Glauber dynamics of a lattice gas on the checkerboard lattice

Every site of the checkerboard lattice (each site has 4 axial bonds and 2 diagonal bonds) has a particle (●) or none (○). A configuration's weight has a factor 1/3 per axial bond with both ends occupied, 1/4 per diagonal bond with both ends occupied and 1/5 per particle. At rate 1 each site is redrawn given the rest. Bound the generator's least nonzero decay rate Δ, for all large periodic systems whose sides are multiples of 6 cells.

All bounds and ranges are rounded outwards (lower limits down, upper ones up). The percentage width comes from the printed bounds.

Dobrushin's bound. A one-site difference between two coupled copies heals at rate 1. It spreads to a neighbour no faster than its influence, the total variation by which it changes that neighbour's law. So Δ ≥ 1 − Σ influence. Throughout, outside neighbours are treated as independent, even if shared or adjacent, which only adds cases. A site's law, as one neighbour (the partner) changes, with one row for each value of its odds:
other neighbours | odds ●:○ without the partner | P(●) if the partner is ●, ○ | influence (decimals rounded up)
axial bond (largest only):
axial ●●●, diagonal ○○ | 1:135 | 1/406, 1/136 | 135/27608
axial ●●○, diagonal ●○ | 1:180 | 1/541, 1/181 | 360/97921
axial ●●○, diagonal ○○ | 1:45 | 1/136, 1/46 | 45/3128
axial ●○○, diagonal ●○ | 1:60 | 1/181, 1/61 | 120/11041
axial ●○○, diagonal ○○ | 1:15 | 1/46, 1/16 | 15/368
axial ○○○, diagonal ●● | 1:80 | 1/241, 1/81 | 160/19521
axial ○○○, diagonal ●○ | 1:20 | 1/61, 1/21 | 40/1281
axial ○○○, diagonal ○○ | 1:5 | 1/16, 1/6 | 5/48
diagonal bond (largest only):
axial ●●●●, diagonal ○ | 1:405 | 1/1621, 1/406 | 0.0019
axial ●●●○, diagonal ○ | 1:135 | 1/541, 1/136 | 405/73576
axial ●●○○, diagonal ● | 1:180 | 1/721, 1/181 | 0.0042
axial ●●○○, diagonal ○ | 1:45 | 1/181, 1/46 | 135/8326
axial ●○○○, diagonal ● | 1:60 | 1/241, 1/61 | 180/14701
axial ●○○○, diagonal ○ | 1:15 | 1/61, 1/16 | 45/976
axial ○○○○, diagonal ● | 1:20 | 1/81, 1/21 | 20/567
axial ○○○○, diagonal ○ | 1:5 | 1/21, 1/6 | 5/42
Here 1 − (4·5/48 + 2·5/42) gives Δ ≥ 29/84.

Pairs. Minus the generator is a sum H of projectors hₓ = 1 − (conditional average over site x), which commute unless adjacent, so H² ≥ H + Σ{h,h′} over bonds. Also {h,h′} ≥ −c(h + h′), with c the two sites' maximal correlation given the rest. The largest distinct values:
bond | their odds without each other | joint weights | c²
axial | 1:5, 1:5 | [[1,15], [15,75]] | 150²/(16·90·16·90) = 25/2304
diagonal | 1:5, 1:5 | [[1,20], [20,100]] | 300²/(21·120·21·120) = 25/1764
So the largest c on each bond equals the largest influence, and this gains nothing on Dobrushin.

The coefficient of h may depend on the other sites, which h leaves alone. An exact check shows {h,h′} + ah + a′h′ ≥ 0 with these a, listed by the site's odds without its partner, for partner ●, ○:
diagonal bond: 1:1620 → 0.53, 2.75; 1:405 → 0.66, 0.09; 1:540 → −0.52, 0.04; 1:135 → 0.16, 0.01; 1:180 → 0.15, 0.01; 1:45 → 0.27, 0.02; 1:60 → 0.22, 0.02; 1:15 → 0.32, 0.05; 1:20 → 0.26, 0.04; 1:5 → 0.41, 0.11
axial bond: 1:2160 → −0.24, 3.15; 1:540 → −0.75, 0.08; 1:720 → −0.56, 0.06; 1:135 → 0.1, 0.01; 1:180 → 0.1, 0.01; 1:240 → 0.08, 0.01; 1:45 → 0.18, 0.02; 1:60 → 0.14, 0.02; 1:80 → 0.11, 0.01; 1:15 → 0.25, 0.04; 1:20 → 0.2, 0.03; 1:5 → 0.36, 0.09
Over its bonds, a site's a add up, for example, to 2·0.53 − 4·0.24 = 0.1 amid axial ●●●●, diagonal ●●; 0.02 + 0.32 + 3·0.02 + 0.2 = 0.6 amid axial ●○○○, diagonal ●○; 2·0.02 + 2·0.02 + 2·0.25 = 0.58 amid axial ●●○○, diagonal ○○; 2·0.05 + 3·0.04 + 0.36 = 0.58 amid axial ●○○○, diagonal ○○; 2·0.26 + 4·0.01 = 0.56 amid axial ○○○○, diagonal ●●; 0.04 + 0.41 + 4·0.03 = 0.57 amid axial ○○○○, diagonal ●○; 2·0.11 + 4·0.09 = 0.58 amid axial ○○○○, diagonal ○○. The largest possible sum is 0.6, so Δ ≥ 0.4.

Clusters. A semidefinite program shares the products in H² among the bonds and the connected sets of k sites, so that each set's Σb{h,h′} + Σah is ≥ 0 for every boundary. Then Δ ≥ 1 − Σa, summed over the sets that contain a site.
k | shapes | boundary cases | Δ ≥ (each a constant) | Δ ≥ (each a depends on the neighbours) | unknowns in the latter | seconds
2 | 2 | 133 | 0.345 | 0.452 | 44 | 0.1
3 | 4 | 2394 | 0.670 | 0.695 | 274 | 11
Without the positive products of non-neighbours, k = 3 gives 0.695.

Upper bound. Δ ≤ ⟨H²⟩/⟨H⟩ for any test function. Take Σεₓuₓ, with u = 1, 0 on ●, ○ and ε having phases in multiples of π/3 whose differences have mean cosine 0 on axial bonds and −1 on diagonal bonds (averaging over the pattern's symmetric images gives every such bond that mean). With dₓ = hₓuₓ, the ratio is 1 + 2Σ_bonds Re(ε*ε′)⟨dd′⟩/Σ_sites |ε|²⟨d²⟩. Each average lies between its extremes over all boundary conditions of a surrounding patch:
patch | ⟨d²⟩ | ⟨dd′⟩ axial | ⟨dd′⟩ diagonal | Δ ≤
10 sites (0.06 s) | 0.082 to 0.132 | 0.0061 to 0.0128 | 0.0069 to 0.0145 | 0.896
14 sites (0.1 s) | 0.082 to 0.118 | 0.0061 to 0.011 | 0.0069 to 0.0136 | 0.884
20 sites (2 s) | 0.084 to 0.103 | 0.00629 to 0.00879 | 0.0071 to 0.011 | 0.863
Per cell, the last is 1 + (−4·0.0071)/(2·0.103). So 0.695 ≤ Δ ≤ 0.863, a width of 19% of the upper bound.